Bounds on the addition energy of an 11-site piece of the triangular lattice in the extended Hubbard model

The sites, with one orbital each, lie on a triangular grid:

   1
 2   3   4   5
   6       7   8   9
            10  11

The 17 nearest-neighbour bonds are 1–2–3–4–5, 7–8–9, 10–11, 1–3, 2–6, 3–6, 4–7, 5–7, 5–8, 7–10, 8–10, 8–11 and 9–11. The Hamiltonian is H = −t Σ hᵢⱼ + U Σ nᵢ↑nᵢ↓ + V Σ (nᵢ − 1)(nⱼ − 1), where hᵢⱼ = Σσ (c†ᵢσ cⱼσ + h.c.) hops along a bond. Here t = 1, U = 2 and V = 0.5 on the bonds, so energies are in units of t.

E(N) is the lowest energy of this finite lattice model with N electrons and any spin. We bound Δ = E(13) + E(11) − 2E(12).

Bounds are rounded outwards (lower ones down, upper ones up). Differences and percentages come from the printed numbers.

The one-electron levels are −3.428, −2.678, −1.578, −0.227, 0, 0.258, 1, 1.219, 1.550, 1.802 and 2.082, so 12 free electrons close a shell below a gap of 0.742. Site by site, the frontier orbitals are (0.14, 0.32, −0.36, −0.51, 0.42, 0.14, 0.07, 0.33, 0.02, −0.26, −0.33) at 0.258 and (0, 0, 0, 0, 0.50, 0, −0.50, 0, −0.50, 0, 0.50) at 1. The interaction alone is least for occupations such as 11111111111, 21111111111 and 21121111111, with 11, 12 and 13 electrons.

energy | N = 11 | N = 12 | N = 13 | second difference
free electrons | −15.564 | −15.306 | −14.306 | 0.742
least interaction energy | 0 | 2 | 4 | 0
best determinant found (upper bounds) | −11.009 | −9.617 | −7.468 | 0.757
Lanczos vector (upper bounds) | −11.421 | −10.071 | −7.888 | 0.833

The Lanczos vectors have spins 1/2, 0 and 1/2. To prove Δ > 0, lower bounds on E(11) and E(13) must add up to more than 2×(−10.071) = −20.142. For each N we minimize ⟨H⟩ over moments for which ⟨A†B⟩ is a positive semidefinite matrix and ⟨A†(Σnᵢ − N)⟩ = 0, averaging over the symmetry (1↔6), and verify the dual solution in interval arithmetic. For N = 11 and 13 every multiplet has a member with total Sᶻ = ½, so that is fixed too. Rung 0 draws A and B from 1, cᵢσ, nᵢ, nᵢ↑nᵢ↓, cᵢ↑cᵢ↓ and the spins Sᵢ, and each later rung adds a family, all together with adjoints, spin-rotated images and i ↔ j.

rung | added | most moments | seconds | E(11) ≥ | E(12) ≥ | E(13) ≥ | Δ ≥ | Δ ≤
0 | – | 625 | 0.6 | −15.099 | −13.271 | −10.635 | −5.592 | 7.233
1 | nᵢ↓cᵢ↑ on the 11 sites | 899 | 1.1 | −12.979 | −11.505 | −9.295 | −2.132 | 3.701
2 | c†ᵢσ cⱼσ′ and cᵢσ cⱼσ′ on the 17 bonds | 3473 | 30 | −11.944 | −10.491 | −8.287 | −0.089 | 1.673

No rung decides the sign of Δ, which the trial states put at 0.833. The last brackets on the three energies are 0.523, 0.420 and 0.399 wide, which makes that on Δ 1.762 wide, or 212% of the trial states' |Δ|.

Rung 1 gives these bounds when it is told less about the sector.

rung 1 with | E(11) ≥ | E(12) ≥ | E(13) ≥ | Δ ≥ | Δ ≤
no condition on Sᶻ | −13.086 | −11.505 | −9.397 | −2.341 | 3.701
only ⟨Σnᵢ⟩ = N | −13.099 | −11.518 | −9.410 | −2.367 | 3.727

These are some of the last rung's uncertified moments, with the symmetry-averaged trial states' in brackets.

moment | N = 11 | N = 12 | N = 13
⟨n₁⟩ | 1.100 (0.931) | 1.323 (1.379) | 1.381 (1.387)
⟨n₂⟩ | 0.886 (0.926) | 0.951 (0.915) | 1.026 (0.969)
⟨n₃⟩ | 0.909 (1.018) | 0.932 (0.900) | 1.003 (0.983)
⟨n₄⟩ | 1.110 (1.183) | 1.240 (1.307) | 1.256 (1.260)
⟨n₅⟩ | 1.007 (1.055) | 1.081 (1.057) | 1.234 (1.278)
⟨n₇⟩ | 0.874 (0.843) | 0.895 (0.831) | 1.065 (1.077)
⟨n₈⟩ | 0.850 (0.851) | 0.918 (0.911) | 0.935 (0.858)
Σ⟨nᵢ↑nᵢ↓⟩ | 1.905 (2.151) | 2.555 (2.901) | 3.104 (3.386)

Around other electron numbers, rung 2 gives:

N | E(N) ≥ | E(N) ≤ | Δ ≥ | trial Δ | Δ ≤
8 | −14.009 | −13.631 | – | – | –
9 | −13.760 | −13.366 | −0.398 | 0.550 | 1.338
10 | −13.121 | −12.551 | −0.602 | 0.315 | 1.455
11 | −11.944 | −11.421 | −0.770 | 0.220 | 1.266
12 | −10.491 | −10.071 | −0.089 | 0.833 | 1.673
13 | −8.287 | −7.888 | −0.411 | 0.539 | 1.337
14 | −5.696 | −5.166 | −0.522 | 0.216 | 1.276
15 | −2.567 | −2.228 | −0.281 | 0.562 | 1.240
16 | 0.959 | 1.272 | – | – | –